A band-filling lower bound for the Kondo lattice model on the CdSO₄ net at n = 1

Spin-½ electrons move on an infinite three-dimensional lattice with sites A and B in each cell. Each site i also has a localized spin ½, labelled i′. Each cell's bonds, with the far end's cell offset in brackets, are of two types:
  α: A–B, B–A(0,0,1)
  β: A–A(1,0,0), B–B(0,1,0)
Each site has four bonds.

  H = −Σ_bonds t T_ij + Σ_sites J_K S_i·S_i′,

with T_ij = Σ_σ (c†_iσ c_jσ + h.c.), n_i = n_i↑ + n_i↓ and S_i the spin at i. Here t = 1 and J_K = 1. There is n = 1 electron per site, and e is the ground-state energy per site. How well does Pauli's principle for composite fermions bound e?

Bounds are rounded outwards (lower ones down, upper ones up). Gaps and percentages come from the printed numbers.

All sites are equivalent, so a ground state averaged over lattice symmetries and spin rotations has ⟨n_iσ⟩ = 1/2. Let F_i = (S_i′·σ)c_i, with σ the Pauli matrices, and y = S_i·S_i′. Summed over spin, c†F = 2y and F†F = (3/4)n_i − 2y. The mean anticommutators are 1 for c and 3/4 − 2⟨y⟩ for F, with no cross term, and ⟨y⟩ ≥ −3/4 makes the latter at most 9/4. For any μ and λ, H − (μ − 3λ/4)N is a quadratic form in (c, F), and each level ε of the hopping matrix gives it the block [[ε − μ, 0.25 + λ/2], [0.25 + λ/2, λ]]. Since 0 ≤ A†A ≤ {A, A†} for any sum A of these operators, the matching block of occupations lies between 0 and diag(1, 9/4). Its least energy f is the sum of the negative eigenvalues of that diagonal matrix times the form's block. They solve E² − τE + D = 0, with τ the product's trace and D its determinant. With both spins,
  e ≥ μ − 0.75λ + 2 avg f(ε),
where avg is the mean over the levels.

At wave vector k the levels solve ε² + (2 cos k₁ + 2 cos k₂)ε − 2 − 2 cos k₃ + 2 cos(k₁ + k₂) + 2 cos(k₁ − k₂) = 0. Let w sum the products of t over the walks of j steps from A to each site. By j:
    1: 1 on A(−1,0,0), B(0,0,−1), B, A(1,0,0). Σw² = 4.
    2: 4 on A; 1 on A(−2,0,0), B(−1,0,−1), B(−1,0,0), B(0,−1,−1), B(0,−1,0), A(0,0,−1), A(0,0,1), B(0,1,−1), B(0,1,0), B(1,0,−1), B(1,0,0), A(2,0,0). Σw² = 28.
    3: 7 on 4 sites; 2 on 6 sites; 1 on 24 sites. Σw² = 244.
    4: 28 on A; 12 on A(0,0,−1), A(0,0,1); 11 on 8 sites; 10 on A(−2,0,0), A(2,0,0); 4 on 4 sites; 3 on 4 sites; 2 on 18 sites; 1 on 32 sites. Σw² = 2444.
    5: 62 on B(0,0,−1), B; 60 on A(−1,0,0), A(1,0,0); 30 on A(0,−1,0), A(0,1,0); 28 on 4 sites; 18 on 8 sites; 17 on 6 sites; 15 on 8 sites; 13 on A(−3,0,0), A(3,0,0); 6 on 4 sites; 4 on 16 sites; 3 on 20 sites; 2 on 14 sites; 1 on 40 sites. Σw² = 26964.
    6: 244 on A; 135 on A(0,0,−1), A(0,0,1); 124 on 8 sites; 103 on A(−2,0,0), A(2,0,0); 72 on 4 sites; 50 on 4 sites; 42 on 8 sites; 39 on 8 sites; 38 on A(0,−2,0), A(0,2,0); 25 on 16 sites; 24 on A(0,0,−2), A(0,0,2); 22 on 4 sites; 19 on 8 sites; 16 on A(−4,0,0), A(4,0,0); 8 on 4 sites; 6 on 32 sites; 5 on 4 sites; 4 on 20 sites; 3 on 20 sites; 2 on 10 sites; 1 on 48 sites. Σw² = 318700.
The moment M_j = avg ε^j is (−1)^j w at the start, and M_2j = Σw². So M_2 = 4, M_4 = 28, M_6 = 244 and M_8 = 2444, and odd ones vanish.

A site's |t| add up to 4, so x = ε/4 lies in [−1, 1], and any polynomial p(x) ≤ f there gives a bound. It suffices that p ≤ 0, p ≤ τ and p² − τp + D ≥ 0, which exact root isolation confirms. The mean of x^j is M_j/4^j.
  μ = −0.1, λ = 0: τ = ε + 0.1, D = −0.140625, p = −1.871x² + 1.906x − 0.552, and −0.1 + 2(−0.552 − 1.871 × 0.25) gives e ≥ −2.1395.
  μ = −0.1, λ = 0: τ = ε + 0.1, D = −0.140625, p = 0.953x⁴ + 0.07x³ − 2.473x² + 1.881x − 0.466, and −0.1 + 2(−0.466 − 2.473 × 0.25 + 0.953 × 0.109375) gives e ≥ −2.0601.
  μ = −0.1, λ = 0: τ = ε + 0.1, D = −0.140625, p = −2.129x⁶ − 0.261x⁵ + 3.634x⁴ + 0.324x³ − 3.344x² + 1.836x − 0.387, and −0.1 + 2(−0.387 − 3.344 × 0.25 + 3.634 × 0.109375 − 2.129 × 61/1024) gives e ≥ −2.0048.
For the last, with each entry rounded from its exact value:
ε | τ | D | roots | f | p
−4 | −3.900 | −0.141 | −3.936, 0.036 | −3.936 | −4.125
−3 | −2.900 | −0.141 | −2.948, 0.048 | −2.948 | −2.949
−2 | −1.900 | −0.141 | −1.971, 0.071 | −1.971 | −1.979
−1 | −0.900 | −0.141 | −1.036, 0.136 | −1.036 | −1.046
0 | 0.100 | −0.141 | −0.328, 0.428 | −0.328 | −0.387
1 | 1.100 | −0.141 | −0.116, 1.216 | −0.116 | −0.119
2 | 2.100 | −0.141 | −0.065, 2.165 | −0.065 | −0.079
3 | 3.100 | −0.141 | −0.045, 3.145 | −0.045 | −0.045
4 | 4.100 | −0.141 | −0.034, 4.134 | −0.034 | −0.327

Upper bounds come from trial states. Uncorrelated sites, filled at random so as to minimize just the on-site terms, have energy −0.75. A Fermi sea among frozen local spins (hardly any net spin) gives e ≤ −1.7853. Separate rods holding 5/8 of the bonds, in matrix-product states of bond dimension 50, give e ≤ −1.5061. A gap is the distance from a lower bound to −1.7853, relative to the energy −0.75 + 1.7853 = 1.0353 gained over the uncorrelated sites.

Higher degrees use longer walks:
highest degree allowed | μ | λ | lower bound | gap | seconds
2 | −0.1 | 0 | −2.1395 | 34% | 0.1
4 | −0.1 | 0 | −2.0601 | 27% | 0.1
6 | −0.1 | 0 | −2.0048 | 21% | 0.1
8 | −0.05 | 0.03 | −1.9675 | 18% | 0.1
12 | −0.05 | 0.03 | −1.9537 | 16% | 0.2
16 | −0.04 | 0.03 | −1.9513 | 16% | 0.3
24 | −0.04 | 0.03 | −1.9500 | 16% | 0.5

Bounding the two parts of H separately gives −1.7636 for the free band (at degree 24) and −0.75 for the on-site term, or −2.5136 together, a gap of 70%. The table's last row closes 77% of that. With λ = 0, which leaves out the identity for F†F, degree 24 gives −1.9695 in place of −1.9500.

Anderson's bound instead spreads one cell of H over equivalent terms of an operator h on the sites A000 B000 A001 B010, numbered from 1, and takes its lowest level over all particle numbers. Sites are named by position, so B100 is site B of cell (1,0,0). The best weights round to
  h = −2(T_12 + T_23)/2 − 2 T_24 + 2 S_2·S_2′.
With 0, 1, 2, … electrons the lowest levels are about 0.00, −3.31, −4.994, −4.994, −4.994, −4.994, −4.994, −3.31, 0.00. The proved minimum gives e ≥ −4.9938/2 = −2.4969.
Below, n varies, and new upper bounds are from mean-field states.
n | separate parts | degree 24 | cluster | upper bound
1/4 | −0.9339 | −0.8254 | −1.1086 | −0.7516
1/2 | −1.6633 | −1.4126 | −2.0252 | −1.2906
3/4 | −2.2091 | −1.7963 | −2.4035 | −1.6483
1 | −2.5136 | −1.9500 | −2.4969 | −1.7853
The cluster never beats the degree-24 bound here.

Result: −1.9500 ≤ e ≤ −1.7853, a gap of 16%. The lower bound comes from band filling at degree 24, by a separate certificate that is not shown.